Closed-walk bounds for the Γ-matrix Kitaev model on a 1/6-depleted square lattice, K = (1, 1, 1)

Spins 3/2, each with five anticommuting Hermitian matrices Γ that square to 1, sit on an infinite square lattice with 1/6 of its sites removed. Its 2D cell has five sites (A1, A2, B1, B2, C), and B1(1,0) is B1 shifted by (1,0) cells. Each cell's eight bonds form three symmetry classes:
class 1, K₁ = 1: A1–B1, A1–B1(1,0), A2–B2, A2–B2(−1,0) (making chains)
class 2, K₂ = 1: A1–B2, A2–B1 (making dimers)
class 3, K₃ = 1: A1–C(0,−1), A2–C (making three-site paths)
A site uses a different Γ for each of its bonds in H = Σ K ΓᵢΓⱼ. Bound the ground-state energy per site, e, without assuming a flux sector.

Bounds are rounded outwards (lower ones down, upper ones up), and any percentage after “over” down. Gaps come from the printed bounds.

Kitaev's mapping turns H into free Majorana fermions with conserved bond signs uᵢⱼ = −uⱼᵢ = ±1. For the best signs, e = −⟨|ε|⟩/2, averaged over the eigenvalues ε of Mᵢⱼ = iKuᵢⱼ. Row sums show |ε| ≤ 4. The moments μₙ = ⟨εⁿ⟩ count closed walks, and odd loops cancel against their reverses. Let w₁, w₂, w₃, w₄ be the mean product of iu around these loops, from −1 (π flux) to 1:
w₁: A1–B1–A2–B2, two squares a cell
w₂: A1–B1–A2–B2–A2(1,0)–B1(1,0), two hexagons a cell
w₃: A1–B1–A2–B2–A2(1,0)–B2(1,0)–A1(1,0)–B1(1,0), two octagons a cell
w₄: A1–B1(1,0)–A1(1,0)–C(1,−1)–A2(1,−1)–B2(0,−1)–A2(0,−1)–C(0,−1), one octagon a cell
With ΣK² = 4 at A1, 3 at B1 and 2 at C,
  μ₂ = 16/5
  μ₄ = 92/5 + (16/5)w₁
  μ₆ = 616/5 + 48w₁ + (24/5)w₂
  μ₈ = 4476/5 + 544w₁ + (512/5)w₂ + (32/5)w₃ + (16/5)w₄

Per cell, M maps the amplitudes of three B and C sites onto only two A sites, so 1/5 of the modes are zero in every sector. Leaving those out makes μ₀ = 4/5. Cauchy–Schwarz gives e ≥ −√(μ₀μ₂)/2 ≥ −0.8000. An even polynomial that touches t = |ε| from above at 3/2 and 5/2 uses more:
  17775 + 15244t² − 1328t⁴ + 64t⁶ − 30720t = (2t − 3)²(2t − 5)²(79 + 32t + 4t²) ≥ 0.
Averaging gives 30720⟨|ε|⟩ ≤ 232252/5 − (5888/5)w₁ + (1536/5)w₂, which is at most 239676/5, at w₁ = −1 and w₂ = 1. So e ≥ −19973/25600 > −0.7802.

For a trial sector, take u = 1 along each bond as listed, but −1 on A2–B1, A1(0,1)–B1(0,1) and A2(0,1)–B2(−1,1), repeated by (2,0) and (1,1). Then w₁ = −1, w₂ = 1, w₃ = −1 and w₄ = −1, and this sector has μ₄ = 76/5 and μ₆ = 80. Hölder's inequality gives e ≤ −√(μ₂³/μ₄)/2 ≤ −0.7341, and polynomials under |ε| of degree 8, 12, 16 and 60 give −0.7774, −0.7794, −0.7796 and −0.7796. An uncertified band sum is −0.7797.

Any even polynomial above |ε| on [0, 4] bounds e from below once every loop is given its worst flux. A linear program picks one of each degree, and Sturm's theorem checks it. An entry keeps the bound of an earlier polynomial, of the same or a lower degree, where that is higher. The last two columns describe the uncertified optimum, and like the gap they use the loop relations.
degree | loop types | e ≥ | with loop relations | relative gap to −0.7796 | touches at t | w₁, w₂, w₃, w₄
2 | 0 | −0.8000 | −0.8000 | 2.6% | 2.0 | –
4 | 1 | −0.7915 | −0.7915 | 1.5% | 1.9, 4.0 | −1
6 | 2 | −0.7801 | −0.7801 | 0.064% | 1.5, 2.4 | −1, 1
8 | 4 | −0.7800 | −0.7800 | 0.051% | 1.5, 2.4, 4.0 | −1, 1, −1, −1
10 | 8 | −0.7800 | −0.7798 | 0.026% | 1.4, 2.0, 2.4 | −1, 1, −1, −1
12 | 21 | −0.7800 | −0.7798 | 0.026% | 1.4, 2.0, 2.4, 4.0 | −1, 1, −1, −1
14 | 52 | −0.7800 | −0.7797 | 0.013% | 1.4, 1.6, 1.7, 2.3, 2.5 | −1, 1, −1, −1
16 | 157 | −0.7800 | −0.7797 | 0.013% | 1.4, 1.6, 1.7, 2.3, 2.5 | −1, 1, −1, −1
The 11464 loop relations at degree 16 are among the linear inequalities that follow when two loops' signs fix that of a third.

The best lower bound is the table's entry for degree 14 with loop relations, from a separate polynomial that isn't printed. So −0.7797 ≤ e ≤ −0.7796. At degree 16 with the loop relations, w₁ ≥ −0.99 would force e ≥ −0.7795, so over 99% of those squares have π flux; and w₂ ≤ 0.98 would force e ≥ −0.7794, so over 99% of those hexagons have zero flux; and w₃ ≥ −0.98 would force e ≥ −0.7795, so over 99% of those octagons have π flux. Only w₁, w₂ and w₃ were tested in this way.